Glauber dynamics of the Ising model with mixed couplings in a field on the breathing pyrochlore lattice

Every site of the breathing pyrochlore lattice (each site has 3 up-tetrahedron bonds and 3 down-tetrahedron bonds) has a spin + or −. A configuration's weight has a factor 5/4 per up-tetrahedron bond with equal spins, 3/4 per down-tetrahedron bond with equal spins and 2 per +. At rate 1 each site is redrawn given the rest. Bound the generator's least nonzero decay rate Δ, for all large periodic systems whose sides are multiples of 6 cells.

All bounds and ranges are rounded outwards (lower limits down, upper ones up). The percentage width comes from the printed bounds.

Dobrushin's bound. A one-site difference between two coupled copies heals at rate 1. It spreads to a neighbour no faster than its influence, the total variation by which it changes that neighbour's law. So Δ ≥ 1 − Σ influence. Throughout, outside neighbours are treated as independent, even if shared or adjacent, which only adds cases. A site's law, as one neighbour (the partner) changes, with one row for each value of its odds:
other neighbours | odds +:− without the partner | P(+) if the partner is +, − | influence (decimals rounded up)
up-tetrahedron bond (largest only):
up-tetrahedron ++, down-tetrahedron +++ | 675:512 | 3375/5423, 135/263 | 0.1091
up-tetrahedron ++, down-tetrahedron ++− | 75:32 | 375/503, 15/23 | 0.0934
up-tetrahedron +−, down-tetrahedron +++ | 27:32 | 135/263, 27/67 | 0.1104
up-tetrahedron +−, down-tetrahedron ++− | 3:2 | 15/23, 6/11 | 27/253
up-tetrahedron +−, down-tetrahedron +−− | 8:3 | 10/13, 32/47 | 54/611
up-tetrahedron −−, down-tetrahedron +++ | 27:50 | 27/67, 54/179 | 0.1014
up-tetrahedron −−, down-tetrahedron ++− | 24:25 | 6/11, 96/221 | 270/2431
up-tetrahedron −−, down-tetrahedron +−− | 128:75 | 32/47, 512/887 | 0.1037
down-tetrahedron bond (largest only):
up-tetrahedron +++, down-tetrahedron ++ | 1125:512 | 3375/5423, 375/503 | 0.1232
up-tetrahedron ++−, down-tetrahedron ++ | 45:32 | 135/263, 15/23 | 840/6049
up-tetrahedron ++−, down-tetrahedron +− | 5:2 | 15/23, 10/13 | 35/299
up-tetrahedron +−−, down-tetrahedron ++ | 9:10 | 27/67, 6/11 | 105/737
up-tetrahedron +−−, down-tetrahedron +− | 8:5 | 6/11, 32/47 | 70/517
up-tetrahedron −−−, down-tetrahedron ++ | 72:125 | 54/179, 96/221 | 0.1328
up-tetrahedron −−−, down-tetrahedron +− | 128:125 | 96/221, 512/887 | 0.1429
up-tetrahedron −−−, down-tetrahedron −− | 2048:1125 | 512/887, 8192/11567 | 0.1310
With the largest influences rounded up, 1 − (3·0.1111 + 3·0.1429) gives Δ ≥ 0.238.

Pairs. Minus the generator is a sum H of projectors hₓ = 1 − (conditional average over site x), which commute unless adjacent, so H² ≥ H + Σ{h,h′} over bonds. Also {h,h′} ≥ −c(h + h′), with c the two sites' maximal correlation given the rest. The largest distinct values:
bond | their odds without each other | joint weights | c²
up-tetrahedron | 24:25, 24:25 | [[576,480], [480,625]] | 129600²/(1056·1105·1056·1105) = 0.01234
down-tetrahedron | 128:125, 128:125 | [[49152,64000], [64000,46875]] | 0.0204
So the largest c on each bond equals the largest influence, and this gains nothing on Dobrushin.

The coefficient of h may depend on the other sites, which h leaves alone. An exact check shows {h,h′} + ah + a′h′ ≥ 0 with these a, listed by the site's odds without its partner, for partner +, −:
up-tetrahedron bond: 675:512 → 0.128, 0.087; 2048:675 → 0.106, 0.054; 75:32 → 0.116, 0.064; 200:27 → 0.098, 0.011; 128:27 → 0.09, 0.035; 128:75 → 0.119, 0.081; 25:6 → 0.097, 0.038; 27:32 → 0.13, 0.1; 27:50 → 0.135, 0.09; 3:2 → 0.124, 0.084; 8:3 → 0.111, 0.059; 24:25 → 0.126, 0.103
down-tetrahedron bond: 1125:512 → 0.1, 0.181; 2048:1125 → 0.11, 0.174; 125:32 → 0.078, 0.168; 128:45 → 0.093, 0.169; 128:125 → 0.122, 0.166; 125:18 → 0.056, 0.13; 45:32 → 0.113, 0.179; 72:125 → 0.138, 0.131; 5:2 → 0.097, 0.176; 40:9 → 0.072, 0.164; 9:10 → 0.117, 0.166; 8:5 → 0.112, 0.177
Over its bonds, a site's a add up, for example, to 3·0.116 + 0.181 + 2·0.078 = 0.685 amid up-tetrahedron +++, down-tetrahedron ++−; 0.087 + 2·0.13 + 3·0.113 = 0.686 amid up-tetrahedron ++−, down-tetrahedron +++; 0.064 + 2·0.124 + 0.179 + 2·0.097 = 0.685 amid up-tetrahedron ++−, down-tetrahedron ++−; 0.038 + 2·0.111 + 2·0.176 + 0.072 = 0.684 amid up-tetrahedron ++−, down-tetrahedron +−−; 2·0.1 + 0.135 + 3·0.117 = 0.686 amid up-tetrahedron +−−, down-tetrahedron +++; 2·0.084 + 0.126 + 0.166 + 2·0.112 = 0.684 amid up-tetrahedron +−−, down-tetrahedron ++−; 0.119 + 2·0.059 + 0.093 + 2·0.177 = 0.684 amid up-tetrahedron +−−, down-tetrahedron +−−. The largest possible sum is 0.686, so Δ ≥ 0.314.

Clusters. A semidefinite program shares the products in H² among the bonds and the connected sets of k sites, so that each set's Σb{h,h′} + Σah is ≥ 0 for every boundary. Then Δ ≥ 1 − Σa, summed over the sets that contain a site.
k | shapes | boundary cases | Δ ≥ (each a constant) | Δ ≥ (each a depends on the neighbours) | unknowns in the latter | seconds
2 | 2 | 156 | 0.238 | 0.318 | 48 | 0.07
3 | 3 | 1692 | 0.458 | 0.500 | 185 | 3
Without the positive products of non-neighbours, k = 3 gives 0.500.

Upper bound. Δ ≤ ⟨H²⟩/⟨H⟩ for any test function. Take Σεₓuₓ, with u = 1, −1 on +, − and ε having phases in multiples of π/3 whose differences have mean cosine 1 on up-tetrahedron bonds and −1/3 on down-tetrahedron bonds (averaging over the pattern's symmetric images gives every such bond that mean). With dₓ = hₓuₓ, the ratio is 1 + 2Σ_bonds Re(ε*ε′)⟨dd′⟩/Σ_sites |ε|²⟨d²⟩. Each average lies between its extremes over all boundary conditions of a surrounding patch:
patch | ⟨d²⟩ | ⟨dd′⟩ up-tetrahedron | ⟨dd′⟩ down-tetrahedron | Δ ≤
10 sites (0.02 s) | 0.707 to 0.907 | −0.0935 to −0.0595 | 0.073 to 0.118 | 0.723
14 sites (0.03 s) | 0.732 to 0.898 | −0.0919 to −0.0637 | 0.075 to 0.117 | 0.704
20 sites (0.7 s) | 0.775 to 0.887 | −0.0902 to −0.0688 | 0.079 to 0.115 | 0.679
Per cell, the last is 1 + (−12·0.0688 − 4·0.079)/(4·0.887). So 0.500 ≤ Δ ≤ 0.679, a width of 26% of the upper bound.